The curvature of the energy in N for hard-core bosons on a graph of five sites and five bonds

The bonds ⟨ij⟩ are 1–2, 2–3, 2–4, 2–5, 4–5. N bosons, at most one to a site, have H = Σ [V nᵢnⱼ − t(bᵢ†bⱼ + bⱼ†bᵢ)]. With E(N) the lowest eigenvalue, is G = E(N + 1) + E(N − 1) − 2E(N) positive?
  (a) N = 3; t = 1; V = 8
  (b) N = 3; t = 3 on 1–2, 2–3 and 2 elsewhere; V = −2

Bounds are rounded outwards (lower ones down, upper ones up). Percentages come from the rounded numbers as printed.

(a) Take N = 2. No off-diagonal element is positive, so by Perron–Frobenius some ground state is nonnegative and has every symmetry. Up to the site permutations (1 3) and (4 5), the amplitudes (with their weights) are ψ₁ on 11000 (2), ψ₂ on 10100 (1), ψ₃ on 10010 (4), ψ₄ on 01010 (2), ψ₅ on 00011 (1). The weight w counts the configurations that share an amplitude. H is symmetric for the squared norm Σ wψ², and ⟨H⟩ = Σ wψ(Hψ)/Σ wψ². On the amplitudes, H acts as
  (Hψ)₁ = 8ψ₁ − ψ₂ − 2ψ₃
  (Hψ)₂ = −2ψ₁
  (Hψ)₃ = −ψ₁ − ψ₃ − ψ₄
  (Hψ)₄ = −2ψ₃ + 7ψ₄ − ψ₅
  (Hψ)₅ = −2ψ₄ + 8ψ₅
For any positive ψ, the lowest level is a weighted average of the entry-by-entry ratios Hψ/ψ, as the overlap of ψ with that nonnegative ground state shows. So the least ratio is a lower bound (Barta), while ⟨H⟩ is an upper bound. ψ = (2, 3, 8, 2, 1) gives Hψ = (−3, −4, −12, −3, 4), with ratios of about −1.5, −1.33, −1.5, −1.5, 4. The least gives E(2) ≥ −3/2 = −1.5, and ⟨H⟩ = (−12 − 12 − 384 − 12 + 4)/(8 + 9 + 256 + 8 + 1) = −208/141 ≤ −1.4751.

Take N = 3. The amplitudes (with their weights) are ψ₁ on 11100 (1), ψ₂ on 11010 (4), ψ₃ on 10110 (2), ψ₄ on 10011 (2), ψ₅ on 01011 (1). Now
  (Hψ)₁ = 16ψ₁ − 2ψ₃
  (Hψ)₂ = 15ψ₂ − ψ₃ − ψ₄
  (Hψ)₃ = −ψ₁ − 2ψ₂ − ψ₃
  (Hψ)₄ = −2ψ₂ + 8ψ₄ − ψ₅
  (Hψ)₅ = −2ψ₄ + 24ψ₅
ψ = (4, 2, 31, 1, 1) gives Hψ = (2, −2, −39, 3, 22), with ratios of about 0.5, −1, −1.26, 3, 22. The least gives E(3) ≥ −39/31 ≥ −1.2581, and ⟨H⟩ = (8 − 16 − 2418 + 6 + 22)/(16 + 16 + 1922 + 2 + 1) = −2398/1957 ≤ −1.2253.

Take N = 4. The amplitudes (with their weights) are ψ₁ on 11110 (2), ψ₂ on 11011 (2), ψ₃ on 10111 (1). Now
  (Hψ)₁ = 23ψ₁ − ψ₃
  (Hψ)₂ = 32ψ₂ − ψ₃
  (Hψ)₃ = −2ψ₁ − 2ψ₂ + 8ψ₃
ψ = (2, 1, 24) gives Hψ = (22, 8, 186), with ratios 11, 8, 7.75. The least gives E(4) ≥ 31/4 = 7.75, and ⟨H⟩ = (88 + 16 + 4464)/(8 + 2 + 576) = 2284/293 ≤ 7.7953.

Hence G ≥ 7.75 − 1.5 − 2·(−1.2253) = 8.7006 and G ≤ 7.7953 − 1.4751 − 2·(−1.2581) = 8.8364, a range of 1.5% of the uncertified numerical value 8.780. So G > 0, and at any chemical potential μ strictly between 0.2747 and 8.9753, E − μN is lower at N = 3 than at 2 or 4.

(b) Take N = 2. Up to the site permutations (1 3) and (4 5), the amplitudes (with their weights) are ψ₁ on 11000 (2), ψ₂ on 10100 (1), ψ₃ on 10010 (4), ψ₄ on 01010 (2), ψ₅ on 00011 (1). Now
  (Hψ)₁ = −2ψ₁ − 3ψ₂ − 4ψ₃
  (Hψ)₂ = −6ψ₁
  (Hψ)₃ = −2ψ₁ − 2ψ₃ − 3ψ₄
  (Hψ)₄ = −6ψ₃ − 4ψ₄ − 2ψ₅
  (Hψ)₅ = −4ψ₄ − 2ψ₅
ψ = (19, 13, 22, 37, 22) gives Hψ = (−165, −114, −193, −324, −192), with ratios of about −8.68, −8.77, −8.77, −8.76, −8.73. The least gives E(2) ≥ −193/22 ≥ −8.7728, and ⟨H⟩ = (−6270 − 1482 − 16984 − 23976 − 4224)/(722 + 169 + 1936 + 2738 + 484) ≤ −8.7511.

Take N = 3. The amplitudes (with their weights) are ψ₁ on 11100 (1), ψ₂ on 11010 (4), ψ₃ on 10110 (2), ψ₄ on 10011 (2), ψ₅ on 01011 (1). Now
  (Hψ)₁ = −4ψ₁ − 4ψ₃
  (Hψ)₂ = −6ψ₂ − 3ψ₃ − 2ψ₄
  (Hψ)₃ = −2ψ₁ − 6ψ₂ − 2ψ₃
  (Hψ)₄ = −4ψ₂ − 2ψ₄ − 3ψ₅
  (Hψ)₅ = −6ψ₄ − 6ψ₅
ψ = (15, 27, 23, 25, 34) gives Hψ = (−152, −281, −238, −260, −354), with ratios of about −10.13, −10.41, −10.35, −10.4, −10.41. The least gives E(3) ≥ −177/17 ≥ −10.4118, and ⟨H⟩ = (−2280 − 30348 − 10948 − 13000 − 12036)/(225 + 2916 + 1058 + 1250 + 1156) ≤ −10.3878.

Take N = 4. The amplitudes (with their weights) are ψ₁ on 11110 (2), ψ₂ on 11011 (2), ψ₃ on 10111 (1). Now
  (Hψ)₁ = −8ψ₁ − 2ψ₃
  (Hψ)₂ = −8ψ₂ − 3ψ₃
  (Hψ)₃ = −4ψ₁ − 6ψ₂ − 2ψ₃
ψ = (24, 36, 35) gives Hψ = (−262, −393, −382), with ratios of about −10.92, −10.92, −10.91. The least gives E(4) ≥ −131/12 ≥ −10.9167, and ⟨H⟩ = (−12576 − 28296 − 13370)/(1152 + 2592 + 1225) ≤ −10.9160.

Hence G ≥ −10.9167 − 8.7728 − 2·(−10.3878) = 1.0861 and G ≤ −10.916 − 8.7511 − 2·(−10.4118) = 1.1565, a range of 6.3% of the numerical value 1.110. So G > 0, and at any chemical potential μ strictly between −1.615 and −0.5289, E − μN is lower at N = 3 than at 2 or 4.